Checking a proposed bound for a compass model on a square pyramid

Each site has a spin ½ with Pauli matrices X, Y, Z, and a string is a product of these. A bound on the lowest eigenvalue E₀ is claimed by adding the numbered lines. Is the proof sound, and is the claim true?
  (a) H = Y₁Y₂ + Z₁Z₄ + X₁X₅ + X₂X₃ + Z₂Z₅ + Y₃Y₄ + Z₃Z₅ + X₄X₅
    (1) Y₁Y₂ + X₂X₃ + Z₂Z₅ ≥ −√3, as these anticommute
    (2) Z₁Z₄ + Y₃Y₄ + X₄X₅ ≥ −1, as when one string is ±1 the rest have mean 0
    (3) X₁X₅ + Z₃Z₅ ≥ −1, as when one string is ±1 the rest have mean 0
    Claim: E₀ ≥ −2 − √3
  (b) H = −Z₁Z₂ − Y₁Y₄ − X₁X₅ − Z₂Z₃ − X₂X₅ − X₃X₄ − Y₃Y₅ − Z₄Z₅
    (1) −Z₁Z₂ − Y₁Y₄ − X₁X₅ ≥ −√3, as these anticommute
    (2) −X₃X₄ ≥ −1
    (3) −Z₂Z₃ − X₂X₅ − Z₄Z₅ − Y₃Y₅ ≥ −2, as these anticommute
    Claim: E₀ ≥ −3 − √3
  (c) H = 3Y₁Y₂ + 3X₁X₄ + 2Z₁Z₅ + 3X₂X₃ + 2Z₂Z₅ + 3Z₃Z₄ + 2X₃X₅ + 2Y₄Y₅
    (1) 3Y₁Y₂ + 3X₂X₃ + 2Z₂Z₅ ≥ −√22, as these anticommute
    (2) 3X₁X₄ + 3Z₃Z₄ + 2Y₄Y₅ ≥ −√22, as these anticommute
    (3) 2X₃X₅ + 2Z₁Z₅ ≥ −2√2, as these anticommute
    Claim: E₀ ≥ −2√2 − 2√22

Proved bounds are rounded outwards (lower ones down, upper ones up). Percentages come from the rounded numbers as printed.

(a) Line by line:
(1) (Y₁Y₂ + X₂X₃ + Z₂Z₅)² = 3, so the minimum is −√3.
(2) (Z₁Z₄ + Y₃Y₄ + X₄X₅)² = 3, so the minimum is −√3, not −1. It is reached where no one string is ±1.
(3) (X₁X₅ + Z₃Z₅)² = 2, so the minimum is −√2, not −1. It is reached where no one string is ±1.
The left sides add up to H. With lines (2) and (3) corrected, the argument proves only E₀ ≥ −√3 − √3 − √2 = −√2 − 2√3 ≥ −4.8784, against the claimed −2 − √3 ≈ −3.7321.

For an upper bound, take these blocks side by side (unnormalized, with Z = 1 on ↑):
  |↑↑⟩ − 2|↑↓⟩ − 2|↓↑⟩ + |↓↓⟩ on sites 1 and 4, with ⟨X₁⟩ = ⟨X₄⟩ = −4/5, ⟨Y₁⟩ = ⟨Y₄⟩ = 0, ⟨Z₁Z₄⟩ = −3/5
  |↑↑↑⟩ + 2|↑↑↓⟩ − 2|↓↓↑⟩ − |↓↓↓⟩ on sites 2, 3 and 5, with ⟨Y₂⟩ = ⟨Y₃⟩ = 0, ⟨X₅⟩ = 4/5, ⟨X₂X₃⟩ = −4/5, ⟨Z₂Z₅⟩ = ⟨Z₃Z₅⟩ = −3/5
A term's mean is the product of its parts' means in the blocks. This gives ⟨H⟩ = −3/5 + (−4/5)·(4/5) − 4/5 − 3/5 − 3/5 + (−4/5)·(4/5) = −3.88. That is below the claimed bound, so the claim is false.

Hence −4.8784 ≤ E₀ ≤ −3.88, a gap of 26% of the trial energy's depth below the spectrum's mean (at 0). Numerically (uncertified) E₀ ≈ −4.4286, so the upper bound has 55% of the slack.

(b) Line by line:
(1) (−Z₁Z₂ − Y₁Y₄ − X₁X₅)² = 3, so the minimum is −√3.
(2) (−X₃X₄)² = 1, so the minimum is −1.
(3) Z₂Z₃ and Z₄Z₅ commute, and leave the cross term 2(−Z₂Z₃)(−Z₄Z₅) = 2Z₂Z₃Z₄Z₅. The square is 4 + 2Z₂Z₃Z₄Z₅, so the minimum is −√6, not −2.
The left sides add up to H. With line (3) corrected, the argument proves only E₀ ≥ −√3 − 1 − √6 = −1 − √3 − √6 ≥ −5.1816, against the claimed −3 − √3 ≈ −4.7321.

For an upper bound, start from the uniform mixture with X₃X₄ = X₁X₅ = X₂X₅ = 1. With c = cos θ and s = sin θ, U = exp(iθG/2) has U†PU = cP + i·sPG if P anticommutes with G. Apply U in turn for
  G = Y₁X₃Z₄, c₁ = 15/17, s₁ = −8/17
  G = Y₂Z₃X₅, c₂ = 15/17, s₂ = 8/17
  G = Y₁Z₂X₅, c₃ = 15/17, s₃ = 8/17
  G = X₂Y₃Z₅, c₄ = 24/25, s₄ = −7/25
Only products of the fixed strings have nonzero means in the starting state, so ⟨Z₁Z₂⟩ = c₁s₃c₄ = 576/1445, ⟨Y₁Y₄⟩ = −s₁ = 8/17, ⟨X₁X₅⟩ = c₁c₃c₄ = 216/289, ⟨Z₂Z₃⟩ = s₂ = 8/17, ⟨X₂X₅⟩ = c₂c₃c₄ = 216/289, ⟨X₃X₄⟩ = c₁c₂c₄ = 216/289, ⟨Y₃Y₅⟩ = −c₂c₃s₄ = 63/289, ⟨Z₄Z₅⟩ = 0. This gives ⟨H⟩ = −576/1445 − 8/17 − 216/289 − 8/17 − 216/289 − 216/289 − 63/289 = −19/5 = −3.8. That does not contradict the claim.

On any set of mutually anticommuting strings P, Σ⟨P⟩² ≤ 1, because the operator Σ⟨P⟩P has the mean Σ⟨P⟩² and squares to that same number. These inequalities can be added with weights. The weighted sets
  2 × {Z₁Z₂, Y₁Y₄, X₁X₅}
  1 × {Y₁Y₄, X₃X₄, Z₄Z₅}
  2 × {Z₂Z₃, X₂X₅, Y₃Y₅}
  1 × {X₃X₄, Y₃Y₅, Z₄Z₅}
add up to 2⟨Z₁Z₂⟩² + 3⟨Y₁Y₄⟩² + 2⟨X₁X₅⟩² + 2⟨Z₂Z₃⟩² + 2⟨X₂X₅⟩² + 2⟨X₃X₄⟩² + 3⟨Y₃Y₅⟩² + 2⟨Z₄Z₅⟩² ≤ 6. By Cauchy–Schwarz, with each squared coupling divided by its coefficient in that sum,
  ⟨H⟩² ≤ 6·(1/2 + 1/3 + 1/2 + 1/2 + 1/2 + 1/2 + 1/3 + 1/2) = 22,
so E₀ ≥ −√22 ≥ −4.6905. The claim is true, though its proof was not sound.

Hence −4.6905 ≤ E₀ ≤ −3.8, a gap of 23% of the trial energy's depth below the spectrum's mean (at 0). Numerically E₀ ≈ −4.2585, so the upper bound has 51% of the slack.

(c) Line by line:
(1) (3Y₁Y₂ + 3X₂X₃ + 2Z₂Z₅)² = 22, so the minimum is −√22.
(2) (3X₁X₄ + 3Z₃Z₄ + 2Y₄Y₅)² = 22, so the minimum is −√22.
(3) (2X₃X₅ + 2Z₁Z₅)² = 8, so the minimum is −2√2.
The left sides add up to H. So the proof is sound, and E₀ ≥ −2√2 − 2√22 ≥ −12.2093.

For an upper bound, take these blocks side by side:
  4|↑↑↑⟩ + 7|↑↑↓⟩ + 3|↑↓↑⟩ + 3|↑↓↓⟩ + 3|↓↑↑⟩ + 3|↓↑↓⟩ + 7|↓↓↑⟩ + 4|↓↓↓⟩ on sites 1, 2 and 5, with ⟨X₁⟩ = ⟨X₂⟩ = 66/83, ⟨X₅⟩ = 74/83, ⟨Y₅⟩ = 0, ⟨Y₁Y₂⟩ = −38/83, ⟨Z₁Z₅⟩ = ⟨Z₂Z₅⟩ = −33/83
  2|↑↑⟩ − 3|↑↓⟩ − 3|↓↑⟩ + 2|↓↓⟩ on sites 3 and 4, with ⟨X₃⟩ = ⟨X₄⟩ = −12/13, ⟨Y₄⟩ = 0, ⟨Z₃Z₄⟩ = −5/13
This gives ⟨H⟩ = 3·(−38/83) + 3·(66/83)·(−12/13) + 2·(−33/83) + 3·(66/83)·(−12/13) + 2·(−33/83) + 3·(−5/13) + 2·(−12/13)·(74/83) ≤ −10.1677.

Hence −12.2093 ≤ E₀ ≤ −10.1677, a gap of 20% of the trial energy's depth below the spectrum's mean (at 0). Numerically E₀ ≈ −10.9109, so the lower bound has 64% of the slack.